Temple's inequality for atoms coupled to cavities on an open chain of four sites

The bonds ⟨ij⟩ are 1–2, 2–3, 3–4. N bosonic excitations hop by −Σ t(bᵢ†bⱼ + bⱼ†bᵢ). On sites 1 and 4 a two-level atom holds at most one, at energy δ, and elsewhere a cavity holds any number, at energy 0. Enclose the lowest eigenvalue E₀ for
  (a) N = 5; t = 2 on 2–3 and 3 elsewhere; δ = −8
  (b) N = 5; t = 1; δ = −2

Bounds on energies and overlaps are rounded outwards (lower ones down, upper ones up). Percentages come from the rounded numbers as printed.

(a) Use the symmetric wavefunction ψ of the N positions, labelled by the sites' occupations. A hop from a site with n bosons then carries a factor n. No off-diagonal element is positive, so by Perron–Frobenius some ground state is nonnegative and has every symmetry. Up to the site permutation (1 4)(2 3), the amplitudes (with their weights) are ψ₁ on 1400 (10), ψ₂ on 1310 (40), ψ₃ on 1301 (40), ψ₄ on 1220 (60), ψ₅ on 1211 (120), ψ₆ on 1130 (40), ψ₇ on 1040 (10), ψ₈ on 0500 (2), ψ₉ on 0410 (10), ψ₁₀ on 0320 (20). The weight w counts the configurations that share an amplitude, times N!/Π nᵢ!. H is symmetric for the squared norm Σ wψ², and ⟨H⟩ = Σ wψ(Hψ)/Σ wψ². On the amplitudes, H acts as
  (Hψ)₁ = −8ψ₁ − 8ψ₂ − 3ψ₈
  (Hψ)₂ = −2ψ₁ − 8ψ₂ − 3ψ₃ − 6ψ₄ − 3ψ₉
  (Hψ)₃ = −3ψ₂ − 16ψ₃ − 6ψ₅ − 3ψ₇
  (Hψ)₄ = −4ψ₂ − 8ψ₄ − 6ψ₅ − 4ψ₆ − 3ψ₁₀
  (Hψ)₅ = −2ψ₃ − 3ψ₄ − 20ψ₅ − 3ψ₆
  (Hψ)₆ = −6ψ₄ − 9ψ₅ − 8ψ₆ − 2ψ₇ − 3ψ₁₀
  (Hψ)₇ = −12ψ₃ − 8ψ₆ − 8ψ₇ − 3ψ₉
  (Hψ)₈ = −15ψ₁ − 10ψ₉
  (Hψ)₉ = −12ψ₂ − 3ψ₇ − 2ψ₈ − 8ψ₁₀
  (Hψ)₁₀ = −9ψ₄ − 6ψ₆ − 4ψ₉ − 6ψ₁₀

Delete row and column 5. What is left maps (3, 3, 4, 2, 2, 5, 4, 4, 3) to (−60, −66, −88, −45, −47, −116, −85, −83, −64), so none of its levels is below the smallest entry-by-entry ratio of the second vector to the first (Barta). By interlacing, the second level of these equations is at least β = −47/2. Then ⟨(H − E₀)(H − β)⟩ ≥ 0 gives E₀ ≥ ⟨H⟩ − σ²/(β − ⟨H⟩), for a state of variance σ² with ⟨H⟩ < β (Temple), while E₀ ≤ ⟨H⟩.

ψ = (1, 2, 3, 2, 3, 3, 4, 1, 2, 2) has Hψ = (−27, −45, −84, −60, −81, −77, −98, −35, −54, −56), and
  ⟨ψ|ψ⟩ = 10 + 160 + 360 + 240 + 1080 + 360 + 160 + 2 + 40 + 80 = 2492
  ⟨ψ|Hψ⟩ = −270 − 3600 − 10080 − 7200 − 29160 − 9240 − 3920 − 70 − 1080 − 2240 = −66860
  ⟨Hψ|Hψ⟩ = 7290 + 81000 + 282240 + 216000 + 787320 + 237160 + 96040 + 2450 + 29160 + 62720 = 1801380
So ⟨H⟩ = −66860/2492 ≤ −26.8298 and σ² = 1801380/2492 − (66860/2492)² ≈ 3.0240. In terms of the three sums, Temple's bound is (β⟨ψ|Hψ⟩ − ⟨Hψ|Hψ⟩)/(β⟨ψ|ψ⟩ − ⟨ψ|Hψ⟩), so E₀ ≥ [−(47/2)·(−66860) − 1801380]/[−(47/2)·2492 + 66860] ≥ −27.7381.

ψ = (4, 7, 14, 10, 14, 13, 16, 5, 8, 10) has Hψ = (−103, −190, −377, −274, −377, −352, −424, −140, −222, −260), and
  ⟨ψ|ψ⟩ = 160 + 1960 + 7840 + 6000 + 23520 + 6760 + 2560 + 50 + 640 + 2000 = 51490
  ⟨ψ|Hψ⟩ = −4120 − 53200 − 211120 − 164400 − 633360 − 183040 − 67840 − 1400 − 17760 − 52000 = −1388240
  ⟨Hψ|Hψ⟩ = 106090 + 1444000 + 5685160 + 4504560 + 17055480 + 4956160 + 1797760 + 39200 + 492840 + 1352000 = 37433250
So ⟨H⟩ = −1388240/51490 ≤ −26.9613 and σ² = 37433250/51490 − (1388240/51490)² ≈ 0.0859. Then E₀ ≥ [−(47/2)·(−1388240) − 37433250]/[−(47/2)·51490 + 1388240] ≥ −26.9862. This state's squared overlap with the ground state is at least (β − ⟨H⟩)/(β − E₀) (Eckart), and so by the lower bound at least 0.992.

Hence −26.9862 ≤ E₀ ≤ −26.9613, a gap of 0.23% of the trial energy's depth below the best unsymmetrized configuration (at −16). Numerically (uncertified) E₀ ≈ −26.9649, so the lower bound has 86% of the slack.

(b) Now
  (Hψ)₁ = −2ψ₁ − 4ψ₂ − ψ₈
  (Hψ)₂ = −ψ₁ − 2ψ₂ − ψ₃ − 3ψ₄ − ψ₉
  (Hψ)₃ = −ψ₂ − 4ψ₃ − 3ψ₅ − ψ₇
  (Hψ)₄ = −2ψ₂ − 2ψ₄ − 2ψ₅ − 2ψ₆ − ψ₁₀
  (Hψ)₅ = −ψ₃ − ψ₄ − 6ψ₅ − ψ₆
  (Hψ)₆ = −3ψ₄ − 3ψ₅ − 2ψ₆ − ψ₇ − ψ₁₀
  (Hψ)₇ = −4ψ₃ − 4ψ₆ − 2ψ₇ − ψ₉
  (Hψ)₈ = −5ψ₁ − 5ψ₉
  (Hψ)₉ = −4ψ₂ − ψ₇ − ψ₈ − 4ψ₁₀
  (Hψ)₁₀ = −3ψ₄ − 2ψ₆ − 2ψ₉ − 3ψ₁₀

Delete row and column 5. What is left maps (3, 3, 2, 3, 3, 4, 5, 5, 5) to (−23, −25, −15, −23, −24, −33, −40, −41, −40), so β = −25/3.

ψ = (1, 2, 3, 3, 3, 3, 4, 2, 3, 3) has Hψ = (−12, −20, −27, −25, −27, −31, −35, −20, −26, −30), and
  ⟨ψ|ψ⟩ = 10 + 160 + 360 + 540 + 1080 + 360 + 160 + 8 + 90 + 180 = 2948
  ⟨ψ|Hψ⟩ = −120 − 1600 − 3240 − 4500 − 9720 − 3720 − 1400 − 80 − 780 − 1800 = −26960
  ⟨Hψ|Hψ⟩ = 1440 + 16000 + 29160 + 37500 + 87480 + 38440 + 12250 + 800 + 6760 + 18000 = 247830
So ⟨H⟩ = −26960/2948 = −6740/737 ≤ −9.1451 and σ² = 247830/2948 − (26960/2948)² ≈ 0.4328. Then E₀ ≥ [−(25/3)·(−26960) − 247830]/[−(25/3)·2948 + 26960] = −6949/718 ≥ −9.6783.

ψ = (6, 8, 10, 10, 10, 12, 14, 9, 11, 12) has Hψ = (−53, −73, −92, −92, −92, −110, −127, −85, −103, −112), and
  ⟨ψ|ψ⟩ = 360 + 2560 + 4000 + 6000 + 12000 + 5760 + 1960 + 162 + 1210 + 2880 = 36892
  ⟨ψ|Hψ⟩ = −3180 − 23360 − 36800 − 55200 − 110400 − 52800 − 17780 − 1530 − 11330 − 26880 = −339260
  ⟨Hψ|Hψ⟩ = 28090 + 213160 + 338560 + 507840 + 1015680 + 484000 + 161290 + 14450 + 106090 + 250880 = 3120040
So ⟨H⟩ = −339260/36892 ≤ −9.1960 and σ² = 3120040/36892 − (339260/36892)² ≈ 0.0053. Then E₀ ≥ [−(25/3)·(−339260) − 3120040]/[−(25/3)·36892 + 339260] ≥ −9.2022. This state's squared overlap with the ground state is at least 0.992.

Hence −9.2022 ≤ E₀ ≤ −9.1960, a gap of 0.12% of the trial energy's depth below the best unsymmetrized configuration (at −4). Numerically E₀ ≈ −9.19692, so the lower bound has 85% of the slack.